Bounds on the lowest ²A₁ and ⁴B₂ levels of HeH₅⁴⁺ (triangle with its midpoints, R = 2 bohr)

Three electrons move in the continuum around fixed nuclei: H(1), H(2) and H(3) form an equilateral triangle of side 2R, and He, H(4) and H(5) are the midpoints of the sides opposite them, in that order, where R = 2. In atomic units Ĥ = h₁ + h₂ + h₃ + 1/r₁₂ + 1/r₁₃ + 1/r₂₃, with h = −∇²/2 − 1/r_H(1) − 1/r_H(2) − 1/r_H(3) − 2/r_He − 1/r_H(4) − 1/r_H(5). Energies omit the nuclear repulsion, 5·1/2 + 4·2/2 + 2·1/3.464 + 2/3.464 + 3·1/4 ≈ 8.405. The point group is C2v, with H(1) at (0, 0, 2.47), H(2) at (0, 2.00, −0.99), He at (0, 0, −0.99) and H(4) at (0, −1.00, 0.74) and the others placed by symmetry. In each of the sectors ²A₁ (totally symmetric) and ⁴B₂ (transforming like y), the levels are E₀ ≤ E₁ ≤ …, with each multiplet counted once. Enclose E₀.

Bounds are rounded outwards (lower ones and ρ down, upper ones up). Percentage gaps come from the printed numbers.

The simplest bound unites the centres. With the hydrogen-like g_A = −∇²/2 − 7/r_A, h = (1/7)g_H(1) + (1/7)g_H(2) + (1/7)g_H(3) + (2/7)g_He + (1/7)g_H(4) + (1/7)g_H(5), so dropping the repulsion and filling each g's shells gives at least −55.125 for doublets (1s² 2s) and −36.75 for quartets (1s 2s 2p). The states of h below −1.25 are counted by the eigenvalues above 1 of its Birman–Schwinger kernel. Expanding that in 1710 Sturmians, with a bound on the rest, shows that eigenvalue number 24 is at most 0.967, so there are only 23: 10×a₁ + 6×b₂ + 5×b₁ + 2×a₂. Gaussian orbitals |i⟩ approximate those, and b₁ + a₂ + 4×a₁ + 2×b₂ more allow for correlation. Bounds on their residuals prove h ≥ Σ eᵢ|i⟩⟨i| − 1.25(1 − P), where P projects on all 31. These are the main ones used below, with their radius about the centre of charge, their mean inverse distance from each kind of centre (which shows where they sit) and their e:

orbital | √⟨r²⟩ | ⟨1/r_H(1)⟩ | ⟨1/r_H(2)⟩ | ⟨1/r_He⟩ | ⟨1/r_H(4)⟩ | e
1a₁ | 1.23 | 0.31 | 0.50 | 1.91 | 0.55 | −4.338
2a₁ | 1.57 | 0.56 | 0.39 | 0.72 | 0.88 | −3.264
1b₂ | 1.83 | 0.35 | 0.60 | 0.60 | 0.69 | −3.034
3a₁ | 2.33 | 0.39 | 0.71 | 0.61 | 0.45 | −2.553
1b₁ | 1.9 | 0.34 | 0.41 | 0.65 | 0.51 | −2.478
2b₂ | 2.2 | 0.39 | 0.55 | 0.50 | 0.70 | −2.388
4a₁ | 2.4 | 0.89 | 0.36 | 0.49 | 0.52 | −2.368
1a₂ | 2.5 | 0.30 | 0.42 | 0.45 | 0.44 | −1.864

Without repulsion a configuration has its bare energy, the sum of its e. Bazley's projection restores part of the repulsion: by Cauchy–Schwarz, 1/r₁₂ is at least the operator that is (Q r₁₂ Q)⁻¹ on a set Q of orbital pairs and 0 elsewhere. One use of it is to split Ĥ into pairs, as half the sum of hᵢ + hⱼ + 2/rᵢⱼ. Each term is then above −6.662 (³A₁) as a triplet and −6.976 (¹A₁) as a singlet. That gives (3/4)(−6.662 − 6.976) ≥ −10.229 for doublets, which have on average 3/2 pairs of each kind, and (3/2)(−6.662) ≥ −9.993 for quartets, whose three pairs are all triplets. With the three projected repulsions kept together, a state with an electron outside P is only known to lie above the other two electrons' bound plus that electron's −1.25. That is a ceiling on the bounds, at −7.722 − 1.25 = −8.972 for doublets and −7.114 − 1.25 = −8.364 for quartets. With all pairs in Q, the sectors with the lowest bounds are:

sector | lowest configuration | bare | configurations | E₀ ≥
²A₁ | (1a₁)² 2a₁ | −4.338 − 4.338 − 3.264 = −11.940 | 2724 | −9.968
²B₂ | (1a₁)² 1b₂ | −4.338 − 4.338 − 3.034 = −11.710 | 2600 | −9.750
²B₁ | (1a₁)² 1b₁ | −4.338 − 4.338 − 2.478 = −11.154 | 2356 | −9.207
²A₂ | (1a₁)² 1a₂ | −4.338 − 4.338 − 1.864 = −10.540 | 2240 | ceiling
⁴B₂ | 1a₁ 2a₁ 1b₂ | −4.338 − 3.264 − 3.034 = −10.636 | 1180 | −9.225
⁴A₁ | 1a₁ 2a₁ 3a₁ | −4.338 − 3.264 − 2.553 = −10.155 | 1152 | −8.852
⁴B₁ | 1a₁ 2a₁ 1b₁ | −4.338 − 3.264 − 2.478 = −10.080 | 1088 | −8.657
⁴A₂ | 1a₁ 1b₂ 1b₁ | −4.338 − 3.034 − 2.478 = −9.850 | 1075 | −8.423

The next bare energies in ²A₁ are (1a₁)² 3a₁ at −11.229, (1a₁)² 4a₁ at −11.044 and 1a₁ (2a₁)² at −10.866. The next bare energies in ⁴B₂ are 1a₁ 2a₁ 2b₂ at −9.990, 1a₁ 1b₂ 3a₁ at −9.925 and 1a₁ 1b₂ 4a₁ at −9.740. With Q limited to pairs of the lowest orbitals (64 s in all), the ceiling and the first two levels' bounds are:

orbitals | ²A₁ ceiling | E₀ ≥ | E₁ ≥ | ⁴B₂ ceiling | E₀ ≥ | E₁ ≥
2 | −9.048 | −10.408 | −10.352 | −8.623 | −10.182 | −9.927
3 | −9.044 | −10.348 | −10.163 | −8.397 | −9.536 | −9.454
4 | −9.030 | −10.149 | −10.069 | −8.397 | −9.536 | −9.294
6 | −9.027 | −10.146 | −10.062 | −8.396 | −9.282 | −9.260
9 | −9.014 | −10.039 | −9.554 | −8.380 | −9.269 | −8.903
13 | −9.009 | −10.025 | −9.452 | −8.375 | −9.249 | −8.698
23 | −9.002 | −10.013 | −9.434 | −8.372 | −9.242 | −8.677
27 | −8.991 | −9.998 | −9.423 | −8.369 | −9.237 | −8.673
31 | −8.972 | −9.968 | −9.393 | −8.364 | −9.225 | −8.660

For a normalized ψ of K symmetrized correlated Gaussians, λ = ⟨Ĥ⟩ is an upper bound and r = (Ĥ − λ)ψ is the residual. If λ < ρ ≤ E₁, then (Ĥ − E₀)(Ĥ − ρ) ≥ 0, which gives Temple's E₀ ≥ λ − ‖r‖²/(ρ − λ). Even with half its kinetic energy, h is certified to stay above −7.6. So with T the electrons' kinetic energy and any s > 0, Ĥ + c ≥ (T + s)/2 for c = 22.8 + s/2. Dividing the product by Ĥ + c discounts the residual's short wavelengths, and gives the weighted bound E₀ ≥ λ − μ(ρ + c)/(ρ − λ) for a certified μ ≥ 2⟨r|(T + s)⁻¹|r⟩. Both norms are rounded up far enough to cover the rounding of λ.

²A₁ has ρ = −9.393, s = 5 and c = 25.3:

K | λ | ‖r‖² | μ | Temple's bound | weighted bound | seconds
2 | −9.650 | 7.23 | 0.240 | −37.8 | −24.505 | 0.3
4 | −9.744 | 5.42 | 0.135 | −25.2 | −15.863 | 0.7
8 | −9.798 | 4.83 | 0.0908 | −21.8 | −13.365 | 1.5
16 | −9.842 | 3.31 | 0.0472 | −17.22 | −11.515 | 3.9
32 | −9.863 | 2.40 | 0.0195 | −14.97 | −10.523 | 13
64 | −9.872 | 1.57 | 0.00827 | −13.15 | −10.147 | 43
128 | −9.8757 | 0.814 | 0.00278 | −11.57 | −9.9674 | 160

In the last row ρ − λ = 0.4827, so the weighted bound subtracts 0.00278·15.907/0.4827 ≤ 0.0917.

⁴B₂ has ρ = −8.66, s = 5 and c = 25.3:

K | λ | ‖r‖² | μ | Temple's bound | weighted bound | seconds
2 | −8.940 | 5.75 | 0.244 | −29.5 | −23.441 | 0.3
4 | −9.057 | 4.33 | 0.128 | −20.0 | −14.423 | 0.6
8 | −9.125 | 4.07 | 0.0933 | −17.88 | −12.464 | 1.5
16 | −9.167 | 2.93 | 0.0487 | −14.95 | −10.766 | 4.2
32 | −9.188 | 1.94 | 0.0203 | −12.87 | −9.828 | 12
64 | −9.198 | 1.30 | 0.00742 | −11.62 | −9.428 | 40
128 | −9.2010 | 0.719 | 0.00253 | −10.54 | −9.2789 | 140

In the last row ρ − λ = 0.5410, so the weighted bound subtracts 0.00253·16.64/0.5410 ≤ 0.0779.

Here are the lower bounds together. In brackets is each one's gap to the best upper bound, relative to the ionization energy (the ion's ground energy, from a separate trial function, less this level's upper bound: −7.658 + 9.875 = 2.217 for ²A₁) and the mean electron repulsion (1.346 for ⁴B₂).

method | ²A₁ | ⁴B₂
united centres | −55.125 (2041%) | −36.75 (2047%)
bare | −11.940 (93%) | −10.636 (107%)
pairs | −10.229 (16%) | −9.993 (59%)
Bazley, 31 orbitals | −9.968 (4.2%) | −9.225 (1.8%)
Temple | −11.57 (76%) | −10.54 (99%)
weighted | −9.9674 (4.1%) | −9.2789 (5.8%)
E₀ ∈ | [−9.9674, −9.8757] | [−9.225, −9.2010]

⁴B₂ − ²A₁ is in [0.6507, 0.7664], and the first row whose bound on ⁴B₂ proves that order is "Bazley, 31 orbitals". Adding at least 8.404 for the centres puts ²A₁ above −1.564, at least 1.783 above separated ground-state He + H + H⁺ + H⁺ + H⁺ + H⁺ (at most −(2 − 5/16)² − 1/2 ≤ −3.347, by a screened 1s² trial function). Adding at least 8.404 for the centres puts ⁴B₂ above −0.821, at least 2.179 above separated ground-state He⁺ + H + H + H⁺ + H⁺ + H⁺ (−2 − 1/2 − 1/2 = −3). The lowest doublet is ²A₁, as the same methods give ²B₂ ≥ −9.750, ²B₁ ≥ −9.207 and at least −8.972 in every other sector. The lowest quartet is ⁴B₂, as the same methods give ⁴A₁ ≥ −8.852, ⁴B₁ ≥ −8.657 and ⁴A₂ ≥ −8.423. The last trial functions have these means, which are not bounds (Σ runs over the electrons or their pairs, and equivalent centres are averaged):

state | kinetic energy | r₁₂ | Σ1/rᵢⱼ | Σ1/r_H(1) | Σ1/r_H(2) | Σ1/r_He | Σ1/r_H(4)
²A₁ | 3.735 | 2.21 | 1.809 | 1.351 | 1.364 | 3.764 | 1.906
⁴B₂ | 3.774 | 2.54 | 1.346 | 1.276 | 1.481 | 3.036 | 2.005